Freezing one spin at a time: a lower bound for a 14-site piece of the square lattice in the Hubbard model

The sites, with one orbital each, lie on a square grid:

 1   2
 3   4   5   6
     7   8   9  10
    11  12  13  14

The 19 nearest-neighbour bonds are 1–2, 3–4–5–6, 7–8–9–10, 11–12–13–14, 1–3, 2–4, 4–7, 5–8, 6–9, 7–11, 8–12, 9–13 and 10–14. The Hamiltonian is H = −t Σ hᵢⱼ + U Σ nᵢ↑nᵢ↓, where hᵢⱼ = Σσ (c†ᵢσ cⱼσ + h.c.) hops along a bond. Here t = 1 and U = 8, so energies are in units of t.

We bound E₀, the lowest energy of this finite lattice model with 12 electrons, from below using only 14×14 matrices.

Bounds are rounded outwards (lower ones down, upper ones up), unless marked “about”. Gaps and percentages come from the printed numbers.

The one-electron levels are ±3.002, ±2.240, ±1.618, ±1.379, ±0.618, ±0.264 and 0 (twice), so 12 free electrons close a shell below a gap of 0.264. Minimizing the one-body part and the interaction separately gives about −18.24. From above, the best determinant found, with Sᶻ = 2, gives −6.635 and a matrix-product state of bond dimension 200 gives E₀ ≤ −8.588, a correlation energy of 1.953.

Every multiplet has a state with six electrons of each spin. Write H = H↑ + H↓, where H↑ has the up spins' one-body terms and half of the interaction. The down electrons don't move in H↑ (a Falicov–Kimball model), so its minimum is found by freezing them on six sites, raising those by 4, and filling the lowest six levels. H↓ has the same minimum. There are 3,003 patterns, in 2,211 symmetry classes, and all were bounded in interval arithmetic in 0.1 s. These are the lowest eight and the highest two. A bond is cut if just one of its ends holds a frozen electron.

frozen on | equivalent patterns | bonds cut | moving electrons there | energy ≥
{2, 3, 6, 10, 11, 14} | 1 | 10 | 0.31 | −5.4939
{1, 2, 6, 10, 11, 14} | 2 | 8 | 0.26 | −5.3656
{1, 2, 3, 6, 10, 11} | 1 | 8 | 0.26 | −5.3304
{5, 6, 7, 10, 11, 14} | 1 | 8 | 0.27 | −5.3173
{1, 2, 6, 10, 11, 13} | 2 | 11 | 0.34 | −5.3146
{2, 3, 6, 11, 12, 14} | 1 | 11 | 0.33 | −5.2982
{1, 2, 6, 8, 10, 11} | 2 | 12 | 0.35 | −5.2893
{2, 3, 6, 10, 11, 13} | 1 | 13 | 0.40 | −5.2701
{2, 4, 7, 8, 9, 13} | 2 | 10 | 0.46 | −4.0606
{2, 4, 8, 9, 12, 13} | 2 | 10 | 0.43 | −4.0307

With {2, 3, 6, 10, 11, 14} frozen, the filled levels are −2.672, −1.623, −0.581, −0.503, −0.066 and −0.049, and the next is 1.212. Before rounding, the filled levels add up to the table's first energy, so E₀ ≥ 2×(−5.4939) = −10.9878. That closes 75% of the distance from −18.24 to the upper bound and leaves 123% of the correlation energy.

Nothing yet makes the frozen and the moving electrons share one density, as the two spins do at Sᶻ = 0 in any multiplet. Adding Σ wᵢ(nᵢ↑ − nᵢ↓) to H↑ and subtracting it from H↓ leaves H unchanged, and keeps the halves mirror images. A moving electron now pays wᵢ and a frozen one −wᵢ. The table gives mean densities per spin and site for the pattern above, each rounded on its own, and tuned values of w, with w₁ = 0.

equivalent sites | frozen | moving | trial state | w
1 | 0 | 0.90 | 0.48 | 0
2, 3 | 1 | 0.07 | 0.48 | −0.01
4 | 0 | 0.67 | 0.40 | 0.12
5 | 0 | 0.72 | 0.42 | 0.05
6 | 1 | 0.06 | 0.43 | −0.01
7 | 0 | 0.72 | 0.38 | 0.05
8 | 0 | 0.61 | 0.35 | 0.08
9 | 0 | 0.72 | 0.43 | 0.11
10 | 1 | 0.04 | 0.47 | −0.01
11 | 1 | 0.06 | 0.40 | −0.01
12 | 0 | 0.70 | 0.39 | 0.06
13 | 0 | 0.65 | 0.44 | 0.06
14 | 1 | 0.03 | 0.46 | −0.01

lowest patterns now | bonds cut | filled levels' sum ≥ | Σw over the pattern | energy ≥
{5, 6, 7, 10, 11, 14} | 8 | −5.0220 | 0.06 | −5.0820
{2, 3, 5, 6, 7, 8} | 10 | −4.9291 | 0.15 | −5.0791
{1, 2, 4, 5, 9, 10} | 9 | −4.8185 | 0.26 | −5.0785
{2, 3, 5, 6, 8, 12} | 10 | −4.9179 | 0.16 | −5.0779
{2, 3, 6, 10, 11, 14} | 10 | −5.1367 | −0.06 | −5.0767
{1, 2, 7, 10, 12, 13} | 11 | −4.9263 | 0.15 | −5.0763

So E₀ ≥ 2×(−5.0820) = −10.1640, and the gap shrinks by 34%, to 81% of the correlation energy. For other U and electron numbers N the same steps give:

U | N | a lowest pattern at w = 0 | bonds cut | E₀ ≥ | with tuned w | E₀ ≤ (determinant)
−4 | 12 | {1, 5, 7, 9, 12, 14} | 17 | −34.434 | −34.165 | −31.523
0.5 | 12 | {2, 3, 6, 8, 10, 11} | 14 | −17.292 | −17.016 | −16.891
2 | 12 | {2, 3, 6, 8, 10, 11} | 14 | −14.981 | −14.501 | −13.152
4 | 12 | {2, 3, 6, 10, 11, 14} | 10 | −12.914 | −12.365 | −9.712
16 | 12 | {1, 2, 6, 10, 11, 14} | 8 | −9.564 | −8.869 | −5.437
8 | 6 | {1, 2, 3} | 2 | −12.735 | −12.239 | −9.772
8 | 8 | {2, 6, 10, 14} | 6 | −13.647 | −13.083 | −9.665
8 | 10 | {1, 2, 3, 6, 14} | 6 | −12.860 | −12.260 | −8.466
8 | 14 | {1, 4, 6, 8, 10, 11, 13} | 19 | −7.446 | −7.446 | −4.528
8 | 16 | {1, 4, 5, 7, 8, 9, 12, 13} | 10 | 5.012 | 5.836 | 9.365
8 | 18 | {4, 5, 7, 8, 9, 10, 11, 12, 13} | 6 | 19.140 | 19.740 | 23.536